Anticommutation bounds for Ising bonds with mixed axes in a field on a strip of 7 edge-sharing triangles

With Pauli matrices X, Y, Z on 9 sites, H is the sum of
−3XᵢXⱼ on i–j = 2–3, 2–4, 6–8, 7–8
−2ZᵢZⱼ on i–j = 1–3, 4–5, 4–6, 5–6, 7–9
−YᵢYⱼ on i–j = 1–2, 3–4, 3–5, 5–7, 6–7, 8–9
−Zᵢ on every site
Bound its lowest eigenvalue E₀.

Bounds, including those on the stars' eigenvalues, are rounded outwards (lower ones down, upper ones up). Percentages come from the printed bounds.

The 24 terms alone give E₀ ≥ −4×3 − 5×2 − 15×1 = −37. If strings P anticommute in pairs, (Σ cP)² = Σ c². Split H into such groups, and add up their minima:
  −3X₂X₃ − 2Z₁Z₃ − Y₃Y₅ ≥ −√14
  −3X₂X₄ − 2Z₄Z₆ − Y₃Y₄ ≥ −√14
  −3X₆X₈ − 2Z₅Z₆ − Y₆Y₇ ≥ −√14
  −3X₇X₈ − 2Z₇Z₉ − Y₈Y₉ ≥ −√14
  −2Z₄Z₅ − Y₅Y₇ ≥ −√5
  −Y₁Y₂ − Z₁ ≥ −√2
  the 8 terms left, one by one, ≥ −8
So E₀ ≥ −4×√14 − √5 − √2 − 8×1 ≥ −26.617.

Halving some terms between two groups does better:
  −1.5X₂X₃ − 2Z₁Z₃ − 0.5Y₃Y₅ ≥ −√6.5
  −1.5X₂X₃ − 0.5Y₁Y₂ − Z₂ ≥ −√3.5
  −1.5X₂X₄ − 2Z₄Z₅ − 0.5Y₃Y₄ ≥ −√6.5
  −1.5X₂X₄ − 0.5Y₃Y₄ − Z₄ ≥ −√3.5
  −1.5X₆X₈ − 2Z₄Z₆ − 0.5Y₆Y₇ ≥ −√6.5
  −1.5X₆X₈ − 2Z₅Z₆ − 0.5Y₆Y₇ ≥ −√6.5
  −1.5X₇X₈ − 2Z₇Z₉ − 0.5Y₅Y₇ ≥ −√6.5
  −1.5X₇X₈ − 0.5Y₈Y₉ − Z₈ ≥ −√3.5
  −0.5Y₁Y₂ − Z₁ ≥ −√1.25
  −0.5Y₃Y₅ − Z₃ ≥ −√1.25
  −0.5Y₅Y₇ − Z₇ ≥ −√1.25
  −0.5Y₈Y₉ − Z₉ ≥ −√1.25
  −Z₅ ≥ −1
  −Z₆ ≥ −1
So E₀ ≥ −5×√6.5 − 3×√3.5 − 4×√1.25 − 2×1 ≥ −24.833.

Or split H into stars, each with the field on a site and half of each of its bonds. Their lowest eigenvalues are at least −2.062 for {1,9}, −3.202 for {2,8}, −2.693 for {3,7}, −3.392 for {4,6} and −3.163 for {5}, so E₀ ≥ −25.861.

From above, take a stabilizer state with Z₁ = Z₂ = Z₃ = Z₄ = Z₅ = Z₆ = Z₇ = Z₈ = Z₉ = +1. Then Z₁Z₃ = Z₁·Z₃ = +1, Z₄Z₅ = Z₄·Z₅ = +1, Z₄Z₆ = Z₄·Z₆ = +1, Z₅Z₆ = Z₅·Z₆ = +1 and Z₇Z₉ = Z₇·Z₉ = +1. The other 10 terms average 0, as each anticommutes with one of these (X₂X₃ with Z₂, X₂X₄ with Z₂, X₆X₈ with Z₆, X₇X₈ with Z₇, Y₁Y₂ with Z₁, Y₃Y₄ with Z₃, Y₃Y₅ with Z₃, Y₅Y₇ with Z₅, …). So E₀ ≤ −5×2 − 9×1 = −19.

Diagonalization certifies −22.84121 ≤ E₀ ≤ −22.84120. Relative to that upper bound, the groups are 8.7% off, the stars 13% and the stabilizer state 17%. A moment bound minimizes ⟨H⟩ requiring only ⟨O†O⟩ ≥ 0, for O in the span of 1 and:
  the 27 single Paulis (65 moments after symmetry): E₀ ≥ −28.426, 24% off
  the 24 terms, knowing only which anticommute (Lovász): E₀ ≥ −23.777, 4.1% off
  the terms, with their true products (121 moments): E₀ ≥ −23.455, 2.7% off
  + all strings on a site or bond (990 moments, 0.8 s): E₀ ≥ −22.8425, 0.0057% off
  + products of touching terms (1276 moments, 1 s): E₀ ≥ −22.84154, 0.0015% off
  + products of any two terms (3154 moments, 24 s): E₀ ≥ −22.84122, <0.001% off

Uncertified means of each type of term:
term | Lovász | last relaxation | a ground state
XX | 0.581 | 0.529 | 0.529
ZZ | 0.777 | 0.813 | 0.813
YY | 0.254 | 0.122 | 0.122
Z | 0.835 | 0.847 | 0.847